4 to 17 fermions held together by a power-law potential

N identical fermions move in the three-dimensional continuum at zero total momentum, with H = Σpᵢ²/2m + Σv(rᵢⱼ) over all pairs and v(r) = r^(5/2). Units are ħ = m = 1. All have the same spin. Bound the bottom E of the spectrum for N = 4, 5, 9 and 17.

Bounds are rounded outwards (lower ones down, upper ones up), with each boson energy in the summary rounded up. Gaps come from the printed numbers.

Pairs. At zero total momentum H is the sum over pairs of ap² + v with a = 2/N (Hall–Post), so an even pair is above that operator's lowest even level, and an odd pair above its lowest odd one. Here every pair is odd.
Stars. H is also half the sum, over each choice of a central particle, of the others moving independently around it in ap² + v with a = 1/(N − 1) (Lévy-Leblond). They must fill its levels by Pauli's rule. Let Fₙ be the sum of the lowest n states; labels such as 1p count the levels within a partial wave. A spin state with n particles then contributes [(N − n)Fₙ + nFₙ₋₁]/2.
Upper bounds come from determinants of oscillator orbitals, the lowest being exp(−r²/2s), filled in the order x, y, z, xx, xy, xz, yy, …. With Q quanta, their internal kinetic energy is (Q + (3/2)(N − 1))/2s, and their potential energy is a sum of Talmi integrals Iₖ, the means of v in the densities r²ᵏ exp(−r²/2s). As v is convex in r², any tangent α + λr² lies below it, and that solvable problem bounds E from the same side (envelope theory).

N = 4. At a = 1/2 the even and odd levels are at least 2.205 and 3.836. So E ≥ 6 × 3.836 ≥ 23.01. At a = 1/3 the lowest states are at or above 1.761 (1s) and 3.062 (1p ×3), so E ≥ 2 F₃ = 2 × 7.885 ≥ 15.77. The determinant has Q = 3 and ⟨H⟩ = 3.75/s + 6I₁. At s = 0.293, I₀, I₁, … ≈ 0.9305, 1.706, so ⟨H⟩ ≈ 12.80 + 10.24 and E ≤ 23.04. The tangent at r = 1.22 has α ≈ −0.410998 and λ ≈ 1.38067, so E ≥ 6α + 7.5√(8λ) ≥ 22.45.

N = 5. At a = 2/5 the even and odd levels are at least 1.948 and 3.389. So E ≥ 10 × 3.389 ≥ 33.89. At a = 1/4 the lowest states are at or above 1.500 (1s) and 2.610 (1p ×3), so E ≥ 2.5 F₄ = 2.5 × 9.330 ≥ 23.32. The determinant has Q = 5 and ⟨H⟩ = 5.5/s + (81/8)I₁ − (11/4)I₂ + (21/8)I₃. At s = 0.262, I₀, I₁, … ≈ 0.80910, 1.4834, 2.2250, 3.0197, so ⟨H⟩ ≈ 20.99 + 16.83 and E ≤ 37.82. The tangent at r = 1.22 has α ≈ −0.4110 and λ ≈ 1.381, so E ≥ 10α + 11√(10λ) ≥ 36.76.

N = 9. At a = 2/9 the even and odd levels are at least 1.405 and 2.445. So E ≥ 36 × 2.445 ≥ 88.02. At a = 1/8 the lowest states are at or above 1.021 (1s), 1.776 (1p ×3) and 2.564 (1d ×5), so E ≥ 4.5 F₈ = 4.5 × 16.605 ≥ 74.72. The determinant has Q = 13 and ⟨H⟩ = 12.5/s + (131/4)I₁ − 16I₂ + (77/4)I₃. At s = 0.199, I₀, I₁, … ≈ 0.57371, 1.0518, 1.5777, 2.1412, so ⟨H⟩ ≈ 62.814 + 50.421 and E ≤ 113.24. The tangent at r = 1.13 has α ≈ −0.33934 and λ ≈ 1.3288, so E ≥ 36α + 25√(18λ) ≥ 110.04.

N = 17. At a = 2/17 the even and odd levels are at least 0.987 and 1.717. So E ≥ 136 × 1.717 ≥ 233.5. At a = 1/16 the lowest states are at or above 0.694 (1s), 1.208 (1p ×3), 1.744 (1d ×5), 1.781 (2s) and 2.298 (1f ×7), so E ≥ 8.5 F₁₆ = 8.5 × 28.607 ≥ 243.1. The determinant has Q = 36 and ⟨H⟩ = 30/s + (7493/64)I₁ − (965/8)I₂ + (6121/32)I₃ − 115I₄ + (4049/64)I₅. At s = 0.147, I₀, I₁, … ≈ 0.39289, 0.72030, 1.0805, 1.4663, 1.8736, 2.2995, so ⟨H⟩ ≈ 204.1 + 164.5 and E ≤ 368.6. The tangent at r = 1.06 has α ≈ −0.2892 and λ ≈ 1.287, so E ≥ 136α + 60√(34λ) ≥ 357.5.

Summary. The first bound puts every pair in the even level. The gap is between the best lower bound and the upper one, relative to the trial state's kinetic energy.
N | no Pauli rule | parity | stars | envelope | upper bound | gap
4 | 13.23 | 23.01 | 15.77 | 22.45 | 23.04 | 0.23% (parity)
5 | 19.48 | 33.89 | 23.32 | 36.76 | 37.82 | 5.1% (envelope)
9 | 50.58 | 88.02 | 74.72 | 110.04 | 113.24 | 5.1% (envelope)
17 | 134.2 | 233.5 | 243.1 | 357.5 | 368.6 | 5.4% (envelope)
Subtracting the energy of a Gaussian state of as many bosons proves that antisymmetry costs at least 23.01 − 13.25 = 9.76 for N = 4, 36.76 − 19.51 = 17.25 for N = 5, 110.04 − 50.66 = 59.38 for N = 9 and 357.5 − 134.5 = 223.0 for N = 17.